The 0–0 Franck–Condon factor for ¹²⁷I¹⁹F → ¹²⁷I¹⁹F⁺

In the photoionization of ¹²⁷I¹⁹F, each electronic state has a vibrational Hamiltonian H = −B d²/dρ² + V on ρ = r/rₑ > 0, where r is the bond length and z = 1 − 1/ρ. In cm⁻¹, for the reduced mass 16.525 u, without rotation or electron spin:

¹²⁷I¹⁹F (¹Σ⁺): rₑ = 1.915 Å, B = 0.2782, V = 345100z² − 495000z³ − 336000z⁴ − 1467000z⁵ + 17000000z⁶, fitted to CCSD(T)/def2-TZVPP energies from 1.72 to 2.25 Å.
¹²⁷I¹⁹F⁺ (²Π): rₑ = 1.844 Å, B = 0.3, V = 419400z² − 639000z³ − 709000z⁴ − 2483000z⁵ + 30000000z⁶, fitted to CCSD(T)/def2-TZVPP energies from 1.66 to 2.15 Å.

Outside those ranges each V is only made to keep a single well. These rounded numbers define the problem. Use energy bounds to enclose q, the squared overlap in r of the two exact ground states. All claims are about this model, not about experiment.

Bounds, including any figure marked "at least", are rounded outwards (lower ones down, upper ones up), with Eckart's ε − L and α rounded up, and β − L down. Percentages, ratios and ⟨V⟩ (as ε less the kinetic energy) come from the printed numbers, but ε − L for several functions does not.

If a trial state has energy ε, and L ≤ E₀ and ε < β ≤ E₁, then Eckart's inequality limits its angle α from the ground state: sin²α ≤ (ε − L)/(β − L), in radians. A better L is Temple's, ε − σ²/(β − ε), where σ² is the energy variance. Kratzer's potential D(z − η)² supplies a first L, and β, through its levels D(1 − η)²(1 − g/n²), with g = D/B and n = v + ½ + √(g + ¼).

For ¹²⁷I¹⁹F, V ≥ 243700(z − 0.00034)² − 0.1 (g = 875990) gives L = 259.9, and V ≥ 245000(z − 0.001)² − 1 gives β = 778.8. The state ρ^1112.1 exp(−1110ρ) has kinetic energy 0.2782·1110²/2223.2 = 154.179 and ⟨V⟩ ≈ 154.826, so ε ≤ 309.005. Then sin²α ≤ 49.2/518.9, and α ≤ 0.314. Its energy variance is 137.1, so Temple's bound is L = 308.712, which gives sin²α ≤ 0.293/470.0 and α ≤ 0.0250. On a grid, uncertified, α = 0.0064.

For ¹²⁷I¹⁹F⁺, V ≥ 288290z² (g = 960970) gives L = 293.9, and V ≥ 290000(z − 0.001)² − 1 gives β = 880.1. The state ρ^1179.16 exp(−1177ρ) has kinetic energy 0.3·1177²/2357.32 = 176.301 and ⟨V⟩ ≈ 177.286, so ε ≤ 353.587. Then sin²α ≤ 59.7/586.2, and α ≤ 0.325. Its energy variance is 192.7, so Temple's bound is L = 353.220, which gives sin²α ≤ 0.367/526.8 and α ≤ 0.0264. On a grid, uncertified, α = 0.0066.

In r the trial states decay as exp(−579.63446r) and exp(−638.28633r), and peak at 1.9186 and 1.8474 Å. With I(n, k) = Γ(n)/kⁿ their overlap is

I(2292.26, 1217.92079)/√(I(2225.2, 1159.26892)·I(2359.32, 1276.57266)) ≈ 0.66335 ≈ cos 0.84551.

Angles between states obey the triangle inequality, so with Temple's bounds the exact states are 0.84551 ± 0.0514 apart, and 0.38 ≤ q ≤ 0.50. The table's later rows mix in neighbouring powers of ρ, equally on both sides, and θ is the angle between the two trial states.

functions | L from | ε − L of ¹²⁷I¹⁹F | α of ¹²⁷I¹⁹F | ε − L of ¹²⁷I¹⁹F⁺ | α of ¹²⁷I¹⁹F⁺ | θ | q | width/0.441388 | time
1 | Kratzer | 49.2 | 0.314 | 59.7 | 0.325 | 0.8455 | [0.00, 0.96] | 217% | –
1 | Temple | 0.293 | 0.0250 | 0.367 | 0.0264 | 0.84551 | [0.38, 0.50] | 27% | 7 ms
3 | Temple | 0.293 | 0.0250 | 0.367 | 0.0264 | 0.84528 | [0.38, 0.50] | 27% | 10 ms
5 | Temple | 0.000196 | 0.000646 | 0.000268 | 0.000714 | 0.844189 | [0.4399, 0.4427] | 0.63% | 10 ms
7 | Temple | 4.63×10⁻⁶ | 9.93×10⁻⁵ | 9.72×10⁻⁶ | 0.000136 | 0.8441793 | [0.44112, 0.44159] | 0.11% | 20 ms
9 | Temple | 1.14×10⁻⁷ | 1.56×10⁻⁵ | 1.62×10⁻⁷ | 1.76×10⁻⁵ | 0.84417875 | [0.441321, 0.441388] | 0.015% | 30 ms

Three functions gain almost nothing over one. From 1 to 9 functions the sum of Temple's two gaps shrinks 2400000-fold, but that of the angles, which go as their square roots, only 1500-fold. In the last row ¹²⁷I¹⁹F⁺ contributes 53% of the total. Harmonic states exp(−a(r − rₑ)²/2), with a₁ = 303.708 and a₂ = 347.722 Å⁻² and centres 0.071 Å apart, would give q = [2√(a₁a₂)/(a₁ + a₂)]·exp(−0.071²a₁a₂/(a₁ + a₂)) ≈ 0.440650, too low by at least 0.00067. In the Franck–Condon approximation, at least 55.8% of the transitions leave ¹²⁷I¹⁹F⁺ vibrationally excited. The nine functions put the zero-point energies in [308.93030, 308.93031] and [353.49522, 353.49523], so it changes by an amount in [44.56491, 44.56493] cm⁻¹.

Gaps and ratios use the printed bounds unless stated. Intermediate decimals and uncertified values are each rounded from full precision.